Delsarte–Yudin bounds for 5 pure states on ℂP³ with the flat-topped repulsion exp(−(r/0.8)⁴)

N = 5 pure states of a system with 4 levels act as classical particles. Unit vectors x and y have the distance r = √(1 − |⟨x,y⟩|²). The energy E sums exp(−(r/0.8)⁴) over all 10 pairs, and E₀ is its minimum. Particles may coincide.

Bounds, including those on the energy's second difference in N, are rounded outwards (lower ones down, upper ones up). Gaps and the slack on the trial come from the printed bounds.

Write exp(−(r/0.8)⁴) as f(t), with t = |⟨x,y⟩|². The zonal polynomials of ℂP³ are P₁ = (4t − 1)/3, P₂ = (15t² − 10t + 1)/6, P₃ = (56t³ − 63t² + 18t − 1)/10, P₄ = (210t⁴ − 336t³ + 168t² − 28t + 1)/15, P₅ = (792t⁵ − 1650t⁴ + 1200t³ − 360t² + 40t − 1)/21, … By the addition theorem, each structure factor S_k = 1 + (2/5) Σ_pairs P_k(t) is a sum of squares. For h = Σ c_k P_k,
E = 12.5 c₀ − 2.5 h(1) + Σ_pairs (f − h) + 2.5 Σ_(k≥1) c_k S_k,
so E₀ ≥ 12.5 c₀ − 2.5 h(1) if h ≤ f and c₁, c₂, … ≥ 0. Numerically f = 0.286 + 0.758 P₁ + 0.241 P₂ − 0.208 P₃ − 0.101 P₄ + 0.0127 P₅ + 0.0124 P₆ + … The negative P₃ term rules out h = f.

Linear programs find h, and interval arithmetic proves h ≤ f. The dual optimum (uncertified) gives a particle w partners at each contact point t, and its first negative S_k shows the least degree worth trying next.
degree | t (w) with w ≥ 0.01 | f(t) | lower bound | next S_k ≤ −0.002 (k ≤ 14) | seconds
1 | 0.063 (4) | 0.117 | 1.1697825 | – | 0.03

The best of 300 descents has, numerically, the same distances around every particle. Its pairs lie at t = 1/16 (×10), where f = 0.1170. Its S_k start 0, 1.3, 0.96, 0.95, 1.1, 0.94. Its verified energy gives 1.1697825 ≤ E₀ ≤ 1.1697826. Relative to the upper bound, the gap is under 0.0001% at degree 1.

A short certificate is exactly
h = 0.21737 + 0.4016 P₁,
with h ≤ f proved on 8 subintervals. It has h(1) = 0.61897 against f(1) = 1, so E₀ ≥ 1.1697000. Its slack on the trial is 8.26×10⁻⁵. From unrounded values, the S_k supply under 0.1% of that. The table shares out the rest, assigning the trial's pairs to the nearest local minimum of f − h.
t | P₁ | f | h | pairs | share of slack
0.062 | −0.251 | 0.11671 | 0.11670 | 10 | over 99.9%
1 | 1 | 1.00000 | 0.61897 | 0 | 0%

The same h gives E₀ ≥ 0.108685N² − 0.309485N for every N.
N | lower | upper
3 | 0.049 | 0.262
4 | 0.5010 | 0.5223
5 | 1.1697000 | 1.1697826
6 | 2.0557 | 2.1011
7 | 3.1591 | 3.2392
With the best bounds for 5, this puts E₀(6) − 2E₀(5) + E₀(4) between 0.217 and 0.284.